Searching for the best lower bound from a fixed number of operators: 4 electrons in 6 orbitals of Zn(CO)(NH₂)⁺

Zn(CO)(NH₂)⁺, bent to 120°. Bond lengths in Å: C–O 1.15; Zn–N 1.78. We keep 4 electrons in 6 delocalized RHF/def2-SVP orbitals, named by their main parts, and freeze the other 48. Filled in the mean field: 1 = π(C–O), 2 = σ(Zn–N). Empty: 3 = π*(C–O) + p(Zn), 4 = sp(Zn) + σ*(Zn–N), 5 = π*(C–O) − p(Zn), 6 = sp(Zn) − σ*(Zn–N).

Let a_p and b_p remove an up and a down electron from orbital p, and E_pq = a_p†a_q + b_p†b_q. Then H = Σ h_pq E_pq + ½ Σ (pq|rs) (E_pq E_rs − δ_qr E_ps) is defined by these rounded integrals, with h_pq = h_qp and (pq|rs) = (qp|rs) = (rs|pq). Any others are set to zero. That can drop small repulsion integrals. With that and the rounding, this H is only a model of the active space. Energies are in millihartree.
h11 = −1822, h22 = −1828, h33 = −1299, h44 = −1045, h55 = −1033, h66 = −905, h13 = 61, h15 = 22, h24 = 81, h26 = −95, h35 = −161, h46 = 76
(11|11) = 633, (11|22) = 151, (11|33) = 410, (11|44) = 169, (11|55) = 325, (11|66) = 186, (22|22) = 665, (22|33) = 217, (22|44) = 314, (22|55) = 258, (22|66) = 457, (33|33) = 371, (33|44) = 233, (33|55) = 338, (33|66) = 248, (44|44) = 355, (44|55) = 268, (44|66) = 284, (55|55) = 342, (55|66) = 274, (66|66) = 391
(13|13) = 102, (15|15) = 55, (24|24) = 36, (25|25) = 10, (26|26) = 85, (34|34) = 13, (35|35) = 113, (36|36) = 12, (45|45) = 28, (46|46) = 23, (56|56) = 21
(11|13) = −103, (11|15) = −40, (11|26) = −11, (11|35) = 171, (11|46) = 8, (22|13) = 21, (22|15) = 9, (22|24) = −87, (22|26) = 117, (22|35) = −58, (22|46) = −68, (33|15) = 16, (33|24) = 6, (33|26) = −17, (33|35) = 84, (44|13) = 25, (44|15) = 13, (44|24) = 11, (44|26) = 7, (44|35) = −47, (55|13) = 28, (55|15) = 31, (55|24) = 9, (55|26) = −18, (55|35) = 38, (66|13) = 28, (66|15) = 16, (66|24) = −40, (66|26) = 51, (66|35) = −35, (66|46) = −29
(13|15) = 71, (13|35) = −14, (15|35) = 11, (23|25) = −6, (23|34) = 5, (23|36) = −6, (23|45) = −8, (23|56) = 8, (24|26) = −43, (24|46) = 15, (25|34) = −7, (25|36) = 8, (25|45) = 12, (25|56) = −12, (26|46) = −20, (34|36) = −5, (34|45) = −17, (34|56) = 7, (35|46) = 8, (36|45) = 8, (36|56) = −14, (45|56) = −13

E₀ is the lowest energy of this finite-basis H for 4 electrons with total spin 0. ⟨H⟩ is linear in the moments γ_pq = ⟨E_pq⟩ and Γ(pq|rs) = ⟨E_pq E_rs⟩ − δ_qr γ_ps, the spin-free one- and two-electron reduced density matrices (RDMs). As H is real, we can take the state to be real, with γ_pq = γ_qp and Γ(pq|rs) = Γ(rs|pq) = Γ(qp|sr). Minimizing ⟨H⟩ over all values of the moments that meet a chosen set of necessary conditions is a semidefinite program, and gives a lower bound (the variational 2-RDM method, or bootstrap).

Our operators are the excitations E_pq, the triplet excitations M_pq = √6 b_p†a_q, the singlet pairs S_pq = b_q a_p + b_p a_q, the triplet pairs T_pq = √6 a_q a_p, the hole pairs S† and T†, and c_p = √2 a_p and c†. The square roots only clear fractions. Averaging a state over all directions of its spin leaves γ and Γ unchanged, so we always do so, for trial states too. Then γ and Γ determine the averages of our operators' products. Normal ordering gives
⟨E_pq†E_rs⟩ = δ_pr γ_qs + Γ(qp|rs)
⟨M_pq†M_rs⟩ = 3δ_pr γ_qs − Γ(qp|rs) − 2Γ(qs|rp)
⟨S_pq†S_rs⟩ = Γ(pr|qs) + Γ(ps|qr)
For holes, add 2δ_pq w_rs + 2δ_rs w_pq − δ_ps w_rq − δ_rq w_ps to each Γ(pq|rs), where w = δ − γ.

The N-representability conditions that we impose are:
- Sum rules, two for the number of electrons and one for the total spin: Σ γ_pp = 4, Σ_r Γ(pq|rr) = 3γ_pq and Σ_r Γ(pr|rq) = 0.
- Box bounds: 0 ≤ γ_pp ≤ 2, 0 ≤ Γ(pp|qq) ≤ 4, and any other γ is within ±1 and Γ within ±2.
- ⟨A†A⟩ ≥ 0 for each single operator A above.
- The square O†O has ⟨O†O⟩ ≥ 0 for every real combination O of the operators in a chosen basis, so that their moment matrix ⟨A†B⟩ is positive semidefinite. It has a block for each type of operator, and the constant 1 counts as type E. Complete blocks give the P (S, T), Q (S†, T†) and G (E, M) conditions.

This H is small enough to diagonalize, so we do that first. To make a trial state, we take the main kets of the exact lowest state, and optimize and round their amplitudes. This trial state, which we don't normalize, gives an upper bound. In its kets, pq creates the singlet pair a_p†b_q† + a_q†b_p†, and pp creates a_p†b_p†.
ψ = 500|11 22⟩ − 60|22 33⟩ − 36|22 35⟩ − 26|11 66⟩ − 23|22 55⟩ − 17|11 44⟩ + 17|11 46⟩ + 14|13 22⟩ + 11|11 24⟩ + 8|15 22⟩ + 3|33 66⟩ − 2|11 26⟩ − 2|11 55⟩ + 2|33 44⟩ − 2|33 46⟩ + 2|35 66⟩ + |11 35⟩ + |35 44⟩ − |35 46⟩
Its energy is U ≈ −5431.877, and its correlation energy, counted from its first ket, is 34. The orbitals hold 1.95, 1.99, 0.04, 0.01, 0.01 and 0.01 electrons, each rounded separately. By the gap we mean U minus the lower bound, and by a gain or loss a rise or fall of the lower bound. We also solve with complete blocks beforehand, and use that bound and E₀ to judge our progress and decide when to stop.

We start with the operators that come nearest to annihilating ψ, those whose ⟨A†A⟩ in ψ is under 0.5 times its average over all states with this number and spin:
Block E: all but the constant, E11, E22, E31, E32, E41, E42, E51, E52, E61 and E62
Block M: all but M31, M32, M41, M42, M51, M52, M61 and M62
Block S: all but S11, S12 and S22
Block S†: S11†, S12†, S13†, S14†, S15†, S16†, S22†, S23†, S24†, S25†, S26†
Block T: all but T12
Block T†: all but T34†, T35†, T36†, T45†, T46† and T56†
Block c: all but c1 and c2
Block c†: c1†, c2†
The bound is then −6466.

We may add 7 operators, and want the smallest gap. We first choose them greedily. At each step we look for single operators or small groups that would rule out the current minimizer, and shortlist them, mainly by cheap estimates that use ψ. We try each candidate by solving again, and keep the one that raises the bound most per operator. Those that we show or work through are picked afterwards: the winner, and a sample that favours large gains and violations. Choices are made before rounding, and ties or very near ties are broken arbitrarily. Gains, losses and computed bounds follow from the rounded gaps, so a very small gain or loss shows as zero. Moments, matrix entries, weights and other diagnostics are each rounded from unrounded values, so they can disagree in the last digits, or show as zero when small. Numbers are computed in floating point unless they are called proved. Proved bounds are rounded outwards, and the windows between them come from the printed numbers, as do percentages. By the minimizer we mean the optimal moments, taken near their analytic centre if they aren't unique.

In tables, O combines the new operators, and perhaps some already in the basis, so that its square has a negative average at the minimizer.

Steps 1 to 3, showing only what we keep:
step | gap | add | O | ⟨O†O⟩ | in ψ | gain
1 | 1034 | S11 | S11 + S33 + S35 | −12 | 2.5 | 573
2 | 461 | S22 | S22 − S46 + S66 | −12 | 3.3 | 447
3 | 14.15 | S46† | S22† − 0.2 S46† | −0.050 | 0.050 | 4.81

The dual solution is a certificate: it writes ⟨H⟩ as the bound plus nonnegative terms, such as weighted squares. A term's slack is its value in ψ, so the slacks add up to the gap and show where the bound, or ψ, falls short. In a tight certificate, an operator's square can therefore have a large weight only if the operator nearly annihilates ψ. A certificate's split into squares isn't unique, so squares that we quote in different places can come from different splits. If a square averages to −v at the minimizer, forcing it up to zero should raise the bound by about kv²/2, where k is its stiffness. A new operator often gains more than that, since it allows other squares too. One extra solve gives the stiffness of every square: 1/k = gᵀ(∇²Φ)⁻¹g, where g is the gradient of that average with respect to the independent moments, and Φ = −μ Σ log det is the interior-point solver's barrier, summed over the blocks and scalar inequalities, at the central path's point with μ = gap/200.

Step 4. The gap is 9.34. We try 29 candidates, and show 8.
Terms with most slack, taking at most one from each block: the square of S66 + 0.54 S44 − 0.23 S26 − 0.2 S35 + … with weight 121 has 3.5; the square of S22† + 0.36 S26† − 0.26 S24† − 0.08 S46† + … with weight 177 has 2.6.
(a) The minimizer has Γ(11|11) = 1.89 (1.94 in ψ). For A = S11†, B = S33† and C = S35†,
⟨A†A⟩ = 4 − 4γ11 + 2Γ(11|11) = 0.029
⟨A†B⟩ = 2Γ(13|13) = −0.51, ⟨B†B⟩ = 4 − 4γ33 + 2Γ(33|33) = 3.88
⟨A†C⟩ = 2Γ(13|15) = −0.29, ⟨B†C⟩ = −2γ35 + 2Γ(33|35) = −0.01, ⟨C†C⟩ = 2 − γ33 − γ55 + Γ(33|55) + Γ(35|53) = 1.96
So O = A + 0.1B + 0.1C has ⟨O†O⟩ = −0.073, against 0.014 in ψ.
Adding S33† and S35† would give the enlarged matrix the lowest eigenvalue −0.082, whose eigenvector's square has stiffness 1300, which suggests a gain of 4.4. They gain 5.20, and separately they gain 1.72 and 1.05.
(b) The minimizer has Γ(22|22) = 1.92 (1.99 in ψ). For A = S22† and B = S66†,
⟨A†A⟩ = 4 − 4γ22 + 2Γ(22|22) = 0.016
⟨A†B⟩ = 2Γ(26|26) = −0.39, ⟨B†B⟩ = 4 − 4γ66 + 2Γ(66|66) = 3.94
So O = A + 0.1B has ⟨O†O⟩ = −0.023, against 0.023 in ψ.
Adding S66† would give eigenvalue −0.038 and stiffness 3300, so we expect 2.4. It gains 4.00.
(c) The minimizer has Γ(11|11) = 1.893 (1.94 in ψ), γ11 = 1.939, γ33 = 0.05, Γ(13|13) = −0.26 and Γ(33|33) = 0.03. For O = S11† + 0.1 S33†,
⟨O†O⟩ = [4 − 4γ11 + 2Γ(11|11)] + 0.01[4 − 4γ33 + 2Γ(33|33)] + 0.4Γ(13|13) = 0.030 + 0.039 − 0.104 = −0.035, against 0.050 in ψ.
Adding S33† would give eigenvalue −0.046 and stiffness 1300, so we expect 1.4. It gains 1.72.
Gains from other candidates: E11 and E22 → 5.28; M31 → 0.07; M41 → 0.04; M62 → 0.06; S44† → 1.83.
We keep S66†, which puts a singlet pair into sp(Zn) − σ*(Zn–N). To see why S22† and S66† go together, note that S22†|11 66⟩ = S66†|11 22⟩. These kets have amplitudes −26 and 500 in ψ, so they cancel in S22† + 0.052 S66†. Its square averages to 0.014 in ψ, against 0.024 for S22† alone. The new certificate has S66† in the square of S22† + 0.32 S26† − 0.27 S24† + 0.05 S66† + …, with weight 180, and its cross terms with S66† supply 39 of the coefficient 85 of Γ(26|26) in ⟨H⟩.

Step 5. The gap is 5.34. We try 30 candidates, and show 8.
The minimizer has γ44 = 0.0281 (0.005 in ψ), Γ(22|22) = 1.933 (1.99 in ψ), γ22 = 1.9597, γ66 = 0.0105, Γ(22|44) = 0.001, Γ(22|66) = 0.000, Γ(44|44) = 0.017, Γ(44|66) = 0.004 and Γ(66|66) = 0.006. For O = E44 + 0.95 E22 + 0.8 E66 − 1.9,
⟨O†O⟩ = [γ44 + Γ(44|44)] + 0.9025[γ22 + Γ(22|22)] + 0.64[γ66 + Γ(66|66)] + 3.61 + 1.9Γ(22|44) + 1.6Γ(44|66) − 3.8γ44 + 1.52Γ(22|66) − 3.61γ22 − 3.04γ66 = 7.179 (diagonal) − 7.205 (cross terms) = −0.026, against 0.0004 in ψ.
Adding the constant and E22 would give eigenvalue −0.0055 and stiffness 82000, so we expect 1.2. They gain 2.58, and separately they gain 0.00 and 0.00.
Other candidates:
add | lowest eigenvector of the enlarged matrix | eigenvalue −v | eigenvector's square in ψ | k | kv²/2 | gain
E11, E22 | 0.6 E11 − 0.6 E22 − 0.3 E44 + 0.2 E33 + … | −0.038 | 0.0053 | 2000 | 1.4 | 2.58
M31 | 0.7 M13 − 0.3 M15 − 0.3 M55 − 0.07 M31 + … | −0.0049 | 0.0082 | 1.4 | <0.01 | 0.08
M41 | 0.9 M21 − 0.2 M45 + 0.2 M43 + 0.03 M41 + … | −0.0035 | 0.032 | 42 | <0.01 | 0.03
S33†, S35† | 0.9 S11† − 0.2 S13† + 0.1 S35† + 0.1 S33† + … | −0.073 | 0.0081 | 1100 | 2.9 | 2.83
S33†, S35†, S55† | S11† − 0.2 S13† + 0.1 S35† + 0.1 S33† + … | −0.080 | 0.0012 | 1200 | 3.8 | 4.14
S35† | 0.8 S11† − 0.5 S13† − 0.3 S15† + 0.1 S35† + … | −0.015 | 0.030 | 2600 | 0.29 | 0.89
S44† | S22† + 0.2 S24† + 0.09 S44† − 0.08 S46† + … | −0.033 | 0.014 | 1900 | 1.0 | 2.04
We keep S44†, which puts a singlet pair into sp(Zn) + σ*(Zn–N).

Step 6. The gap is 3.30. We try 29 candidates, and show 9.
Slack in each block or other part of the certificate, leaving out any that rounds to zero: E 0.06, M 1.90, S 0.57, S† 0.76, T 0.01.
Terms with most slack: the square of M21 − 0.25 M23 − 0.06 M56 − 0.06 M54 + … with weight 29 has 1.1; the square of S13† + 0.63 S15† − 0.47 S11† + 0.07 S22† + … with weight 100 has 0.6; the square of S24 + 0.97 S46 + 0.94 S35 − 0.78 S66 + … with weight 41 has 0.38.
The minimizer has γ13 = −0.01 (0.05 in ψ; coefficient 122 in ⟨H⟩, counting every term with this moment) and Γ(11|11) = 1.91 (1.94 in ψ). For A = S11†, B = S13†, C = S15† and D = S35†,
⟨A†A⟩ = 4 − 4γ11 + 2Γ(11|11) = 0.047
⟨A†B⟩ = −2γ13 + 2Γ(11|13) = 0.0177, ⟨B†B⟩ = 2 − γ11 − γ33 + Γ(11|33) + Γ(13|31) = 0.023
⟨A†C⟩ = −2γ15 + 2Γ(11|15) = 0.007, ⟨B†C⟩ = −γ35 + Γ(11|35) + Γ(13|51) = −0.024, ⟨C†C⟩ = 2 − γ11 − γ55 + Γ(11|55) + Γ(15|51) = 0.043
⟨A†D⟩ = 2Γ(13|15) = −0.278, ⟨B†D⟩ = −γ15 + Γ(13|35) + Γ(15|33) = −0.016, ⟨C†D⟩ = −γ13 + Γ(13|55) + Γ(15|53) = 0.01, ⟨D†D⟩ = 2 − γ33 − γ55 + Γ(33|55) + Γ(35|53) = 1.96
So O = A − 0.9B − 0.5C + 0.1D has ⟨O†O⟩ = −0.018, against 0.041 in ψ.
Adding S35† would give eigenvalue −0.011 and stiffness 4300, so we expect 0.26. It gains 0.71.
Other candidates:
add | eigenvector | −v | in ψ | k | kv²/2 | gain
1, E11 | 0.4 E11 + 0.3 E35 + 0.2 E33 − 0.8 + … | −0.0058 | 0.00041 | 57000 | 1.0 | 1.55
1, E22 | 0.5 E44 + 0.4 E22 + 0.2 E66 − 0.7 + … | −0.0045 | 0.00040 | 84000 | 0.85 | 1.55
E11, E22 | 0.5 E11 − 0.5 E22 − 0.4 E44 + 0.2 E35 + … | −0.028 | 0.0035 | 2400 | 0.94 | 1.55
M41 | M21 − 0.2 M23 − 0.2 M45 + 0.03 M41 + … | −0.0063 | 0.035 | 10 | <0.01 | 0.05
S33† | 0.9 S11† − 0.4 S13† − 0.2 S15† + 0.1 S33† + … | −0.031 | 0.031 | 1300 | 0.62 | 1.17
S33†, S35† | 0.9 S11† − 0.2 S13† + 0.1 S35† − 0.1 S15† + … | −0.063 | 0.0077 | 1100 | 2.2 | 2.13
S55† | 0.9 S22† − 0.3 S13† + 0.3 S11† + 0.03 S55† + … | −0.0035 | 0.0051 | 15000 | 0.09 | 0.26
T12 | 0.7 T14 − 0.5 T25 + 0.4 T16 − 0.03 T12 + … | −0.0029 | 0.0018 | 67 | <0.01 | 0.05
We keep S33†, which puts a singlet pair into π*(C–O) + p(Zn). Note that S11†|22 33⟩ = S33†|11 22⟩. These kets have amplitudes −60 and 500 in ψ, so they cancel in S11† + 0.12 S33†. Its square averages to 0.049 in ψ, against 0.10 for S11† alone. The new certificate has S33† in the square of S13† + 0.7 S15† − 0.61 S11† − 0.05 S33† + …, with weight 87, and its cross terms with S33† supply −11 of the coefficient −28 of Γ(13|53) in ⟨H⟩.

Step 7. The gap is 2.128. We try 24 candidates, and show 8.
Slack by part: E 0.09, M 0.91, S 0.47, S† 0.65, T 0.01.
The off-diagonal moments that lower the minimizer's energy most, relative to ψ, are γ15 = −0.01 (0.03 in ψ; coefficient 44 in ⟨H⟩), Γ(22|24) = 0.051 (0.042 in ψ; coefficient −174 in ⟨H⟩), Γ(15|22) = −0.02 (0.05 in ψ; coefficient 18 in ⟨H⟩) and Γ(13|15) = −0.148 (−0.140 in ψ; coefficient 142 in ⟨H⟩).
The minimizer has Γ(11|24) = 0.115 (0.082 in ψ; coefficient 0 in ⟨H⟩) and Γ(11|44) = 0.017 (0.011 in ψ). For A = M14, B = M12, C = M34 and D = M32,
⟨A†A⟩ = 3γ44 − 2Γ(11|44) − Γ(14|41) = 0.00597
⟨A†B⟩ = 3γ24 − 2Γ(11|24) − Γ(12|41) = −0.02398, ⟨B†B⟩ = 3γ22 − 2Γ(11|22) − Γ(12|21) = 0.0993
⟨A†C⟩ = −2Γ(13|44) − Γ(14|43) = 0.00330, ⟨B†C⟩ = −Γ(12|43) − 2Γ(13|42) = −0.0065, ⟨C†C⟩ = 3γ44 − 2Γ(33|44) − Γ(34|43) = 0.0221
⟨A†D⟩ = −2Γ(13|24) − Γ(14|23) = 0, ⟨B†D⟩ = −Γ(12|23) − 2Γ(13|22) = −0.146, ⟨C†D⟩ = 3γ24 − Γ(23|34) − 2Γ(24|33) = 0.165, ⟨D†D⟩ = 3γ22 − 2Γ(22|33) − Γ(23|32) = 5.83
So O = A + 0.25B − 0.2C + 0.01D has ⟨O†O⟩ = −0.00041, against 0.011 in ψ.
Adding M32 would give eigenvalue −0.0020 and stiffness 1.3, so we expect less than 0.001. It gains 0.003.
Other candidates:
add | eigenvector | −v | in ψ | k | kv²/2 | gain
E11 | 0.8 E15 − 0.5 E13 − 0.3 E24 + 0.03 E11 + … | −0.0011 | 0.0014 | 24000 | 0.015 | 0.030
M41 | 0.9 M21 + 0.3 M45 − 0.2 M43 + 0.03 M41 + … | −0.0059 | 0.031 | 17 | <0.001 | 0.070
M51 | 0.7 M55 − 0.5 M53 − 0.2 M11 + 0.023 M51 + … | −0.0015 | 0.0023 | 1800 | 0.002 | 0.037
S35† | S11† − 0.2 S22† + 0.1 S35† + 0.1 S33† + … | −0.033 | 0.0077 | 1800 | 1.0 | 0.963
S55† | 0.6 S11† + 0.6 S22† − 0.4 S13† + 0.04 S55† + … | −0.0058 | 0.013 | 9100 | 0.15 | 0.371
T12 | 0.6 T14 + 0.6 T25 − 0.4 T23 − 0.03 T12 + … | −0.0047 | 0.0039 | 10 | <0.001 | 0.107
T35† | 0.8 T13† + 0.5 T15† + 0.018 T35† | −0.0018 | 0.0018 | 22000 | 0.036 | 0.063
We keep S35†, which puts a singlet pair into π*(C–O) + p(Zn) and π*(C–O) − p(Zn). Note that S11†|22 35⟩ = 2 S35†|11 22⟩. These kets have amplitudes −36 and 500 in ψ, so they cancel in S11† + 0.14 S35†. Its square averages to 0.065 in ψ, against 0.10 for S11† alone. The new certificate has S35† in the square of S13† − 0.87 S11† + 0.65 S15† − 0.09 S35† + …, with weight 58, and its cross terms with S35† supply 11 of the coefficient 44 of γ15 in ⟨H⟩.

With 7 operators added, the bound is −5433.042 and the gap is 1.165.

Later choices can make earlier ones redundant, so we next try swaps. We take out each of the added operators in turn, try up to 20 likely others in its place, and list the best of them. For up to seven rounds we make the best swap, unless it gains very little. After the first round, a table may show only the best swap and a random sample of the others.

Swap 1. The gap is 1.165.
Slack by part: E 0.30, M 0.39, S 0.21, S† 0.26, T 0.01.
Terms with most slack: the square of M14 + 0.39 M12 − 0.38 M16 − 0.32 M21 + … with weight 9.1 has 0.29; the square of S13† − 0.86 S11† + 0.65 S15† − 0.44 S22† + … with weight 56 has 0.22; the square of E35 − 0.99 E26 − 0.96 E64 − 0.89 E66 + … with weight 7.2 has 0.20.
take out | gap without it | put in | gap then
S11 | 109.8 | S55† | 2.801
S22 | 25.45 | S55† | 3.39
S33† | 2.585 | S55† | 2.267
S35† | 2.128 | S55† | 1.757
S44† | 2.514 | S55† | 1.200
S46† | 3.27 | S55† | 1.770
S66† | 3.65 | S55† | 2.124
These swaps would gain very little, if anything, so we stop.

A greedy search favours the blocks that it has already opened. So for each block that lacks more than 6 operators at the start, we also try filling it first, and using the others only once it stops gaining. In both stages we undo any last steps that gain little per operator. These are the operators picked, with the gap after each:
Block E first: E31 → 598; E62 → 292.0; E51 → 175.3; E42 → 89.3; E52 → 46.6; the constant and E11 → 26.88.
Block M first: M31 → 584; M62 → 291.9; M51 → 175.2; M42 → 89.0; M52 → 45.5; S11 → 16.43; S33† → 12.11.
Block S† first: S35† → 738; S33† → 545; S46† → 368; S66† → 206.9; S55† → 80.2; S44† → 9.93; S22 → 2.801.
We also try a beam search, with a tighter shortlist. It extends each basis by only its most promising candidates, and keeps the best four such bases of each size, counting those with equal gaps as one. It ends with the same operators as the greedy search.

We can also work downwards, by completing blocks and then repeatedly dropping the new operators that the certificate needs least, until few enough are left:
blocks completed | new operators | gap with them all | left after pruning | gap
all | 45 | 0.121 | S11, S33†, S35†, S44†, S46†, S55†, S66† | 3.39
We also try completing block E, block M or block S†, but even that doesn't beat the greedy choice, so we don't prune them.

The greedy choice is still the best that we kept, with a gap of 1.165.

Completing every block, which gives all of P, Q and G, would leave a gap of 0.121. Adding the T1 and T2 conditions as well, ⟨O†O + OO†⟩ ≥ 0 for every cubic O, would leave 0.079.

The sum-of-squares certificate for the conditions that we chose, rounded to rational numbers and verified in exact arithmetic, proves E₀ ≥ −5433.043. These are some of its main squares:
weight | operator | slack
228 | S35 + 0.46 S33 + 0.13 S11 − 0.08 S15 + … | 0.02
195 | S22† + 0.3 S26† − 0.22 S24† − 0.06 S46† + … | 0.05
182 | S66 − 0.2 S46 + 0.06 S22 − 0.05 S15 + … | 0.01
100 | S55 + 0.5 S33 + 0.27 S15 − 0.16 S13 + … | 0.12
60 | S13† − 0.86 S11† + 0.65 S15† − 0.09 S35† + … | 0.21
58 | M33 + 0.58 M35 + 0.57 M53 + 0.44 M55 + … | 0.01
Note that S35|22 35⟩ = S11|11 22⟩. These kets have amplitudes −36 and 500 in ψ, so they cancel in S35 + 0.072 S11. Its square averages to 0.00004 in ψ, against 0.020 for S35 alone.

With the trial state, we have proved −5433.043 ≤ E₀ ≤ −5431.877, a window of 1.166, or 3.4% of ψ's correlation energy. Our earlier diagonalization gave E₀ ≈ −5431.956, so the lower bound is off by 1.087 and the upper by 0.079.